Delsarte–Yudin and Cohn–Woo three-point bounds for 42 axes on ℝP⁴ with the Yukawa repulsion exp(−2r)/r

N = 42 undirected axes in ℝ⁵ act as classical particles. Two at an angle θ have the distance r = sin θ. The energy E sums exp(−2r)/r over all 861 pairs, and E₀ is its minimum.

Bounds are rounded outwards (lower ones down, upper ones up). The percentages that pairs and triples leave or close come from the printed bounds.

Write exp(−2r)/r as f(t), with t = cos²θ. The zonal polynomials of ℝP⁴ are P₁ = (5t − 1)/4, P₂ = (21t² − 14t + 1)/8, P₃ = (429t³ − 495t² + 135t − 5)/64, P₄ = (2431t⁴ − 4004t³ + 2002t² − 308t + 7)/128, … By the addition theorem, each structure factor S_k = 1 + (1/21) Σ_pairs P_k(t) is a sum of squares. For h = Σ c_k P_k,
E = 882 c₀ − 21 h(1) + Σ_pairs (f − h) + 21 Σ_(k≥1) c_k S_k,
so E₀ ≥ 882 c₀ − 21 h(1) if h ≤ f and c₁, c₂, … ≥ 0.

Where should h touch f? The uniform moments are ⟨t^j⟩ = 1/5, 3/35, 1/21, 1/33, … If S₁ to S_m vanished, a particle's 41 partners would have Σ t^j = 42⟨t^j⟩ − 1 = 37/5, 13/5, 1, 3/11, … up to j = m. Rule m, the Gauss or Radau quadrature for these sums, puts w partners at each root t of a polynomial. As f's derivatives are nonnegative, its Hermite interpolant there is an h ≤ f. Each has c_k ≥ 0, and proves E₀ ≥ 21 Σ w f. The last column is the rule's own 1 + Σ w P_(m+1)(t), which no real configuration can make negative. All entries are calculated from the unrounded t and w.
m | polynomial | t (w) | f(t) | lower bound | S_(m+1)
1 | 205t − 37 | 0.180 (41) | 0.1807 | 155.5 | −3.3
2 | t(37t − 13) | 0 (19.94), 13/37 (21.06) | 0.1353, 0.2480 | 166.35 | −0.58
3 | 81t² − 34t + 1 | 0.032 (23.88), 0.388 (17.12) | 0.1420, 0.2673 | 167.326 | 2.2
At m = 4, the rule has a root outside (0, 1). Rule 3 has S₅ = 1.3, S₆ = −0.33, S₇ = 2.0, S₈ = 0.84, S₉ = 1.0. Imposing S_k ≥ 0 up to k = 16 gives 167.353.

For an explicit h of degree 3, round the nodes to 0.05, 0.05, 0.4, 0.4 (doubled where h is tangent). Calculated unrounded and shown to 6 decimals, f's divided differences are
order 0: 0.146064, 0.146064, 0.274232, 0.274232
order 1: 0.226734, 0.366195, 0.582559
order 2: 0.398461, 0.618182
order 3: 0.627773
h = 0.146064 + 0.226734(t − 0.05) + 0.398461(t − 0.05)² + 0.627773(t − 0.05)²(t − 0.4)
= 0.135095 + 0.213568t + 0.084575t² + 0.627773t³
= 0.214952 + 0.444242 P₁ + 0.308163 P₂ + 0.093654 P₃.
Here f − h = (t − 0.05)²(t − 0.4)² f⁽⁴⁾(ξ)/24 ≥ 0, h(1) = 1.061011 and E₀ ≥ 167.30.

Could real particles follow rule 3? Call its shells A, B. The polynomials ℓ_a = Σ ℓ_ak P_k that are 1 on shell a and 0 on the others are 0.5277 − 2.2465 P₁, 0.4723 + 2.2465 P₁. Sums of their products would be uniform averages, so a pair in shell c, at t, would carry 42 Σ ℓ_ak ℓ_bk P_k(t)/n_k − ℓ_a(1)δ_bc − ℓ_b(1)δ_ac triangles with the other sides a and b, where n_k = 1, 14 counts harmonics. The table uses the unrounded t and ℓ.
ab on c | Gram determinant (best signs) | count
AA on A | 0.916 | 11.952
AB on A | 0.588 | 10.932
BB on A | 0.331 | 6.185
AA on B | 0.588 | 15.254
AB on B | 0.331 | 8.63
BB on B | 0.319 | 7.487
The counts aren't all integers.

For three distinct particles x, y, z let u = x·y, v = x·z, p = y·z − uv and q = (1 − u²)(1 − v²). The zonal polynomials of the azimuths about x become Q₀ = 1, Q₁ = p, Q₂ = (4p² − q)/3, Q₃ = 2p³ − pq, Q₄ = (16p⁴ − 12p²q + q²)/5, Q₅ = (16p⁵ − 16p³q + 3pq²)/3, … Averaged over triples, for i, j of the parity of k, M_k[i, j] = 40⟨u^i v^j Q_k⟩ + ⟨u^(i+j) (1 − u²)^k⟩ is positive semidefinite, by the same addition theorem, and the Gram determinant requires q ≥ p². A semidefinite program adds this up to total degree D, and interval arithmetic verifies its bound.
D | moments | nearest shells t (w) with w > 0.06, uncertified | lower bound | seconds
12 | 33 | 0 (8.4), 0.05 (15.9), 0.39 (16.7) | no gain | 0.5
16 | 63 | 0 (7.3), 0.04 (14.6), 0.13 (2.7), 0.39 (16.4) | 167.373 | 1.5
20 | 107 | 0.0005 (9.9), 0.04 (8.2), 0.1 (6.5), 0.36 (4.7), 0.4 (11.7) | 167.398 | 3.1
24 | 168 | …, 0.02 (12.5), 0.12 (6.5), 0.26 (0.7), 0.39 (15.1), 0.47 (0.5) | 167.412 | 40

The best of 1000 numerical descents has, numerically, 21 kinds of site, with t from 0 to 0.515. Its verified energy gives 167.412 ≤ E₀ ≤ 167.553. Random positions average 199.24, so the correlation energy (the amount that the upper bound saves) is 31.69. Pairs alone leave 0.63% of the correlation energy. Triples close 0% of that at D = 12, 10.0% at D = 16, 22.5% at D = 20 and 29.5% at D = 24, leaving 0.44%.

At D = 20 the gain over pairs (uncertified) falls to 62% without M₁, 57% without M₂ and 59% without M₃. It stays above 95% without any one of q ≥ p², M₀, M₄ and M₅. These tests don't cover the other constraints. At D = 24, S₁ to S₇ are 0, 0, 0.00034, 2.3, 0.92, 0.36, 1.2 in the relaxed optimum (where 0 means under 10⁻⁴) and 9.8×10⁻⁵, 0.00088, 0.019, 2.3, 0.73, 0.56, 1.2 in the trial. On the trial, the certificate's slack comes from penalized triangles (46%), M₃ (21%), M₄ (9%), M₂ (9%) and smaller terms (15%). No pair's slack can exceed the gap, so interval bounds on it show that a ground state has every r ≥ 0.23.